Bounds on the magnetization curve of the spin-1/2 Heisenberg antiferromagnet on the triangle-decorated hyperhoneycomb lattice, J = (3/4, 1/2, 1, 1/4)

Spins 1/2 sit on the infinite hyperhoneycomb lattice with an extra site joined to both ends of every bond. Its 3D cell has ten sites (A1 to A4, B1, B2, C1 to C4), and A4(0,0,1) is A4 shifted by (0,0,1) cells. Each cell's 18 bonds form four symmetry classes:
class 1, J₁ = 3/4: A1–A4(0,0,1), A2–A3 (original bonds, making dimers)
class 2, J₂ = 1/2: A1–B1, A2–B2, A3–B2, A4–B1(0,0,−1) (making three-site paths)
class 3, J₃ = 1: A1–A2, A1–A2(0,1,0), A3–A4, A3–A4(1,0,0) (original bonds, making chains)
class 4, J₄ = 1/4: A1–C1, A1–C2, A2–C1, A2–C2(0,−1,0), A3–C3(1,0,0), A3–C4, A4–C3, A4–C4 (making chains)
H = Σ J Sᵢ·Sⱼ − h Σ Sᶻᵢ counts each bond once, with ħ = 1. Bound the ground-state energy per site e at every h ≥ 0, and the field h* at which all spins become polarized.

Decimal bounds and ranges are rounded outwards (lower ends down, upper ends up), and the cone's coefficient of sin²θ up. Gaps and the trial energy's size come from the rounded bounds.

Let c₁, c₂, c₃, c₄ be the mean of ⟨S·S⟩ over each class, and m that of ⟨Sᶻ⟩, which by site letter is m = (2/5)m(A) + (1/5)m(B) + (2/5)m(C). Then e = (3/20)c₁ + (1/5)c₂ + (2/5)c₃ + (1/5)c₄ − hm. A piece with total spin T has Tᶻ ≤ T, so any rising line under its levels, plotted against T, is an operator inequality in Tᶻ. Averaged over the piece's symmetry copies, it holds for these means in any state. S₁, S₂, … are a piece's spins as listed, and a sum of spins shares its letter with its quantum number.

The bond A1–A4(0,0,1) has levels −3/4, 1/4 at T = 0, 1, so c₁ ≥ max[−3/4, 2m(A) − 3/4].
The bond A1–B1 likewise gives c₂ ≥ max[−3/4, m(A) + m(B) − 3/4].
The bond A1–A2 likewise gives c₃ ≥ max[−3/4, 2m(A) − 3/4].
The bond A1–C1 likewise gives c₄ ≥ max[−3/4, m(A) + m(C) − 3/4].
(a) On the three-arm star {A1, A2, A2(0,1,0), A4(0,0,1)}, K = S₂+S₃+S₄ and T = S₁+K give S₁·K = (1/2)T(T+1) − (1/2)K(K+1) − 3/8. Its lowest level for each T is −3/4, −5/4, 3/4 at T = 0, 1, 2, and Tᶻ averages to 4m(A). So
  c₁ + 2c₃ ≥ max[−5/4, 8m(A) − 13/4].
(b) On the triangle {A1, A2, C1}, T = S₁+S₂+S₃ gives S₁·S₂ + S₁·S₃ + S₂·S₃ = (1/2)T(T+1) − 9/8. Its lowest level for each T is −3/4, 3/4 at T = 1/2, 3/2, and Tᶻ averages to 2m(A) + m(C). So
  c₃ + 2c₄ ≥ max[−3/4, 3m(A) + (3/2)m(C) − 3/2].
(c) The triangle {A1, B1, A4(0,0,1)} has the levels of (b), and Tᶻ averages to 2m(A) + m(B). So
  c₁ + 2c₂ ≥ max[−3/4, 3m(A) + (3/2)m(B) − 3/2].
(d) On the 5-site piece {A1, A2, A2(0,1,0), B1, A4(0,0,1)}, K = S₄+S₅, L = S₂+S₃+K and T = S₁+L give 2S₁·L + S₄·S₅ = T(T+1) − L(L+1) + (1/2)K(K+1) − 3/2. Its lowest level for each T is −11/4, −11/4, 9/4 at T = 1/2, 3/2, 5/2, and Tᶻ averages to 4m(A) + m(B). So
  2c₁ + 3c₂ + 4c₃ ≥ max[−11/4, 20m(A) + 5m(B) − 41/4].

Minimizing e under these, with c₁ ≤ 1/4, c₂ ≤ 1/4, c₃ ≤ 1/4, c₄ ≤ 1/4, |m(A)| ≤ 1/2, |m(B)| ≤ 1/2 and |m(C)| ≤ 1/2, gives a broken line:
h | optimal c₁, c₂, c₃, c₄ | optimal m(A), m(B), m(C) | e ≥
0 to 3/4 | −7/12, −1/12, −1/3, −5/24 | 0, 1/2, 1/2 | −67/240 − (3/10)h
3/4 to 5/2 | −19/84, −1/12, −43/84, 5/84 | 5/42, 1/2, 1/2 | −409/1680 − (73/210)h
5/2 to 13/4 | −5/12, 1/12, −5/12, 1/12 | 1/6, 1/2, 1/2 | −47/240 − (11/30)h
above 13/4 | 1/4, 1/4, 1/4, 1/4 | 1/2, 1/2, 1/2 | 19/80 − (1/2)h
As e is concave in h, and its slope is at least −1/2, only the corners need proof, each by a positive combination of the inequalities:
  h = 0: e = (1/60)(c₁ + 2c₃) + (1/10)(c₃ + 2c₄) + (1/15)(2c₁ + 3c₂ + 4c₃) ≥ −1/48 − 3/40 − 11/60 = −67/240
  h = 3/4: e = (3/20)(−m(B)) + (3/20)(−m(C)) + (1/60)(c₁ + 2c₃) + (1/20)(2c₃ + 4c₄ − 6m(A) − 3m(C)) + (1/15)(2c₁ + 3c₂ + 4c₃) ≥ −3/40 − 3/40 − 1/48 − 3/20 − 11/60 = −121/240
  h = 5/2: e = (7/20)(−m(B)) + (17/20)(−m(C)) + (1/5)(c₃ − 2m(A)) + (1/20)(c₁ + 2c₃) + (1/20)(2c₃ + 4c₄ − 6m(A) − 3m(C)) + (1/20)(2c₁ + 4c₂ − 6m(A) − 3m(B)) ≥ −7/40 − 17/40 − 3/20 − 1/16 − 3/20 − 3/20 = −89/80
  h = 13/4: e = (1/2)(−m(B)) + (23/20)(−m(C)) + (1/20)(c₁ − 2m(A)) + (3/10)(c₃ − 2m(A)) + (1/20)(2c₃ + 4c₄ − 6m(A) − 3m(C)) + (1/20)(2c₁ + 4c₂ − 6m(A) − 3m(B)) ≥ −1/4 − 23/40 − 3/80 − 9/40 − 3/20 − 3/20 = −111/80

Trial states give upper bounds. In the cone state the spins have azimuth 0° at A1, 165° at A2, 30° at A3, 225° at A4, 105° at B1, 270° at B2, 270° at C1, 270° at C2, 135° at C3, 135° at C4 in every cell, and one polar angle θ. So e ≤ −0.1485 sin²θ + (19/80) cos²θ − (1/2)h cos θ, which is least at cos θ ≈ 0.6477 h, up to 1.
State 1 has A1 and A3 down and the rest up: c₁ = −1/4, c₂ = 0, c₃ = −1/4, c₄ = 0 and m = 3/10, so e ≤ −11/80 − (3/10)h.
State 2 has all spins up: c₁ = 1/4, c₂ = 1/4, c₃ = 1/4, c₄ = 1/4 and m = 1/2, so e ≤ 19/80 − (1/2)h.

The pieces are added one at a time below. Gaps are relative to 0.148, the size of the trial energy at h = 0. The last column is what the inequalities allow once e is at most the trial energy, before that is rounded.
h | e ≥ from bonds | with (a) | with (b) | with (c) | with (d) | e ≤ | gap | m over its saturated value
0 | −0.713 | −0.563 | −0.413 | −0.363 | −0.280 | −0.148 (cone) | 89% | ≤ 0.77
0.5 | −0.763 | −0.613 | −0.513 | −0.488 | −0.430 | −0.287 (state 1) | 97% | 0.03 to 0.80
1 | −0.813 | −0.663 | −0.613 | −0.613 | −0.592 | −0.437 (state 1) | 105% | 0.31 to 0.85
1.5 | −0.963 | −0.813 | −0.780 | −0.773 | −0.765 | −0.587 (state 1) | 120% | 0.41 to 0.92
2 | −1.113 | −0.996 | −0.963 | −0.943 | −0.939 | −0.762 (state 2) | 120% | 0.48 to 1.00
2.5 | −1.263 | −1.180 | −1.146 | −1.113 | −1.113 | −1.012 (state 2) | 68% | 0.58 to 1.00
3 | −1.413 | −1.363 | −1.330 | −1.296 | −1.296 | −1.262 (state 2) | 23% | 0.67 to 1.00

Above h = 13/4 the lower bound equals the polarized state's energy, so h* ≤ 13/4 = 3.25. The cone is lower than that state up to h = 1.544. Small tilts εu, with u = 1, −1, 1, −1, 0, 0, 0, 0, 0, 0 on A1, A2, A3, A4, B1, B2, C1, C2, C3, C4, do better. As Σ(uᵢ − uⱼ)² is 8, 4, 16 and 8 by class, they change a cell's energy by ε²/2 times hΣSᵢuᵢ² − ΣJSᵢSⱼ(uᵢ − uⱼ)² = 2h − 13/2, which is negative for h < 13/4. So h* = 13/4 exactly.